Rydberg blockade on a 7×7 array, at detuning Δ = −1

49 atoms sit on a square grid of spacing 1:
  1  2  3  4  5  6  7
  8  9 10 11 12 13 14
 15 16 17 18 19 20 21
 22 23 24 25 26 27 28
 29 30 31 32 33 34 35
 36 37 38 39 40 41 42
 43 44 45 46 47 48 49
A radius of 1.6 blockades 156 pairs. No such pair may be doubly excited. In units of half the Rabi frequency, H = −Σ σˣᵢ − Δk on the allowed configurations, where k counts excited atoms and Δ = −1. Bound the lowest energy E₀.

Bounds, including those on Hψ/ψ, ⟨k⟩ and the cliques' levels, are rounded outwards (lower ones down, upper ones up). Widths come from the printed bounds.

Keeping the blockade only inside the cliques {1}, {2,3,10}, {4,5,11,12}, {6,7,13,14}, {8,9,15,16}, {17}, {18,19,26}, {20,21,27,28}, {22,23,29,30}, {24,25,31,32}, {33}, {34,35,41,42}, {36,37,43,44}, {38,39,45,46}, {40,47,48}, {49} enlarges the space, which can only lower the energy. Each clique is then a superatom whose drive grows as √size, with lowest level −(−1 + √(1 + 4×4))/2 > −1.562, −(−1 + √(1 + 4×3))/2 > −1.303 and −(−1 + √(1 + 4×1))/2 > −0.619, so E₀ ≥ −9×1.562 − 3×1.303 − 4×0.619 = −20.443. Keeping it inside the larger parts {1…24} and {25…49}, with 5282 and 6779 states, certified diagonalization gives E₀ ≥ −8.308 − 8.583 = −16.891.

Off-diagonal elements are ≤ 0, so E₀ ≥ min Hψ/ψ for any ψ > 0 (Barta). The N(k) configurations with k excitations leave at most F(k) atoms free to be excited. Take ψ = 0.43ᵏ. Then Hψ/ψ (last column) is lowest for an excited set that leaves the most free:
k | N | F | −k/0.43 + k − 0.43F ≥
0 | 1 | 49 | −21.07
1 | 49 | 45 | −20.68
2 | 1020 | 41 | −20.29
3 | 11,860 | 37 | −19.89
4 | 85,275 | 35 | −20.36
5 | 397,014 | 31 | −19.96
6 | 1,220,298 | 27 | −19.57
7 | 2,484,382 | 25 | −20.03
8 | 3,324,193 | 21 | −19.64
9 | 2,882,737 | 17 | −19.25
10 | 1,601,292 | 15 | −19.71
11 | 569,818 | 11 | −19.32
12 | 129,657 | 9 | −19.78
13 | 18,389 | 5 | −19.39
14 | 1520 | 3 | −19.85
15 | 64 | 1 | −20.32
16 | 1 | 0 | −21.21
So this ψ gives E₀ ≥ −21.21. From above, ψ = 0.35ᵏ weights the rows by N×0.1225ᵏ, mostly k = 0 (1.3%), k = 1 (7.5%), k = 2 (19.2%), k = 3 (27.4%), k = 4 (24.1%), k = 5 (13.8%), k = 6 (5.2%) and k = 7 (1.3%). The unrounded weights give ⟨k⟩ ≥ 3.354, so E₀ ≤ −(−1 + 2/0.35)⟨k⟩ ≤ −15.81.

Now let ψ be any function of k. Barta gives E₀ ≥ −19.93 if every ratio r(k) = ψ(k+1)/ψ(k) has F(k)r(k) ≤ 19.93 + k − k/r(k−1). Rounding each down:
  r(0) = 19.93/49 → 0.4067
  r(1) = (19.93 + 1 − 1/0.4067)/45 → 0.4104
  r(2) = (19.93 + 2 − 2/0.4104)/41 → 0.416
  r(3) = (19.93 + 3 − 3/0.416)/37 → 0.4248
  then 0.4146, 0.4151, 0.425, 0.4183, 0.4192, 0.4388, 0.476, 0.7109, 1.6722, 5.0311, 10.3824, 33.4852
and finally 19.93 + 16 − 16/33.4852 ≈ 35 ≥ 0. This is a tridiagonal eigenproblem with squared off-diagonals (k+1)F(k) = 49, 90, 123, 148, 175, 186, 189, 200, 189, 170, 165, 132, 117, 70, 45, 16. Rayleigh's upper bound replaces F(k) by its mean (k+1)N(k+1)/N(k), giving 49, 83.3, 105, 115, 116, 111, 99.8, 85.6, 70.2, 55.5, 43.1, 32.8, 24.0, 16.2, 9.47, 4.00.

Barta's and Rayleigh's bounds, each optimized separately, with parameters counted after symmetry and widths relative to the 15.82 that driving provably gains:
  ψ(k), from the two tridiagonal eigenvalues (16 parameters): [−19.93, −15.82], 26%
The larger parts do better from below, and narrow that to [−16.891, −15.82], 6.8%.

Elsewhere ψ(k) gives [−10.19, −9.21] at Δ = −4, [−26.12, −19.70] at Δ = 0, [−44.56, −34.54] at Δ = 2 and [−320.82, −320.20] at Δ = 20. For large Δ the ends approach −16Δ − 16/Δ and −16Δ − 4.00/Δ.